Bounds on the width of the lowest band of a planar rotor in the potential 8 cos φ + 10 cos 2φ

A planar rotor has H = (n − g)² + V in units of its rotational constant, with V = 8 cos φ + 10 cos 2φ and n = −i d/dφ on functions of period 2π. A flux of g quanta threads its ring. V has local minima of −10.8 at φ ≈ ±1.77; a local maximum of 2.00 at φ = π; a local maximum of 18.0 at φ = 0. Bound the width of the lowest band, Δ, which is the ground energy at g = ½ minus that at g = 0.

Bounds, including derived ones, are rounded outwards (lower ones down, upper ones up). The relative width of Δ's interval comes from the printed numbers.

Gauging g away makes ψ periodic at g = 0 and antiperiodic at g = ½. Let E₀ be the lowest periodic level, and E₊ and E₋ the lowest even and odd antiperiodic ones, so that Δ = min(E₊, E₋) − E₀. In z = cos φ, V = 20z² + 8z − 10. Each of these states has the sign of a known function G, so μₜ = ∫zᵗ Gψ dφ are moments of a positive measure (Handy and Bessis). Write (H − E)Gh = GR, with primes for d/dz. Then ∫GRψ = 0 for h = zᵗ is their recursion, and their Hankel minors are nonnegative.
For E₀, with G = 1 and μ₀ = 1:
  R = (z² − 1)h″ + zh′ + (20z² + 8z − 10 − E)h
  20μₜ₊₂ + 8μₜ₊₁ + [(t² − 10) − E]μₜ − t(t − 1)μₜ₋₂ = 0
  μ₂ = 0.5 + 0.05E − 0.4μ₁
  μ₃ = −0.2 − 0.02E + 0.61μ₁ + 0.05Eμ₁
  μ₄ = (660 + 96E + 5E² − 728μ₁ − 80Eμ₁)/2000
  μ₂ − μ₁² = 0.5 + 0.05E − 0.4μ₁ − μ₁² ≥ 0
For E₊, with G = cos(φ/2) and μ₀ = 1:
  R = (z² − 1)h″ + (2z − 1)h′ + (20z² + 8z − 9.75 − E)h
  20μₜ₊₂ + 8μₜ₊₁ + [0.25(4t² + 4t − 39) − E]μₜ − tμₜ₋₁ − t(t − 1)μₜ₋₂ = 0
  μ₂ = (39 + 4E − 32μ₁)/80
  μ₃ = (−58 − 8E + 219μ₁ + 20Eμ₁)/400
  μ₄ = (7981 + 1336E + 80E² − 6208μ₁ − 1280Eμ₁)/32000
  μ₂ − μ₁² = (39 + 4E − 32μ₁ − 80μ₁²)/80 ≥ 0
For E₋, with G = sin(φ/2) and μ₀ = 1:
  R = (z² − 1)h″ + (2z + 1)h′ + (20z² + 8z − 9.75 − E)h
  20μₜ₊₂ + 8μₜ₊₁ + [0.25(4t² + 4t − 39) − E]μₜ + tμₜ₋₁ − t(t − 1)μₜ₋₂ = 0
  μ₂ = (39 + 4E − 32μ₁)/80
  μ₃ = (−98 − 8E + 219μ₁ + 20Eμ₁)/400
  μ₄ = (9261 + 1336E + 80E² − 12608μ₁ − 1280Eμ₁)/32000
  μ₂ − μ₁² = (39 + 4E − 32μ₁ − 80μ₁²)/80 ≥ 0

An h with R > 0 contradicts this, and so excludes E. For G = 1 and E = −6.5,
  h = z⁶ + 3z⁵ − 4z⁴ − 6.6z³ + 7z² + 4z − 4.1
  h′ = 6z⁵ + 15z⁴ − 16z³ − 19.8z² + 14z + 4
  h″ = 30z⁴ + 60z³ − 48z² − 39.6z + 14
  R = 20z⁸ + 68z⁷ − 23.5z⁶ − 99.5z⁵ + 7.2z⁴ + 39.7z³ + 1.5z² − 3.2z + 0.35
R is positive for −1 < z < 1, with minimum 0.033 at z ≈ 0.157. Here h changes sign at z ≈ 0.884. Kept only where h < 0, so that hR < 0, the test function is a trial state of energy below E, so E₀ < −6.5.
For G = sin(φ/2) and E = −7.2,
  h = z⁴ + 0.6z³ − 1.7z² − 0.4z + 1.07
  h′ = 4z³ + 1.8z² − 3.4z − 0.4
  h″ = 12z² + 3.6z − 3.4
  R = 20z⁶ + 20z⁵ − 11.75z⁴ − 11.93z³ + 2.135z² + 1.78z + 0.2715
R is positive for −1 < z < 1, with minimum 0.072 at z ≈ −0.199. As h > 0 too, the local energy E + R/h exceeds E, and E₋ > −7.2 (Barta).
The table has the best bounds found as more moments are used, each with an exactly checked h. Diagonalization guides the search for E.

moments up to | E₀ | E₊ | E₋ | Δ | seconds
z⁴ | [−9.2, 1.4] | [−9.4, 3.2] | [−8.7, −3.6] | ≤ 5.6 | 0.1
z⁶ | [−7.4, −5.2] | [−7.5, −5.6] | [−7.04, −6.2] | ≤ 1.2 | 0.09
z⁸ | [−6.91, −6.60] | [−6.78, −6.56] | [−6.799, −6.717] | ≤ 0.193 | 0.1
z¹⁰ | [−6.764, −6.734] | [−6.694, −6.679] | [−6.7521, −6.7444] | ≤ 0.0196 | 0.1
z¹² | [−6.7503, −6.7485] | [−6.68572, −6.68510] | [−6.74942, −6.74893] | ≤ 0.00137 | 0.2
z¹⁶ | [−6.7493670, −6.7493651] | [−6.68543519, −6.68543479] | [−6.74914146, −6.74914089] | [0.00022364, 0.00022611] | 0.3
z²⁰ | [−6.749366064, −6.749366062] | [−6.685435008, −6.685435007] | [−6.749141146, −6.749141145] | [0.000224916, 0.000224919] | 0.3

The last interval for Δ has a width of 1.3×10⁻⁵ times its midpoint. At g = ½ the ground state is odd about φ = 0 in this gauge, and the first excitation energy lies in [0.063706137, 0.063706139].

The same method gives Δ as the moment of inertia is scaled, with V and the unit of energy kept. The factor 3 was not tried, as diagonalization gives too small a Δ there.

factor | Δ
0.5 | [0.007351665, 0.007351746]
1 | [0.000224916, 0.000224919]
2 | [0.00000145367, 0.00000145387]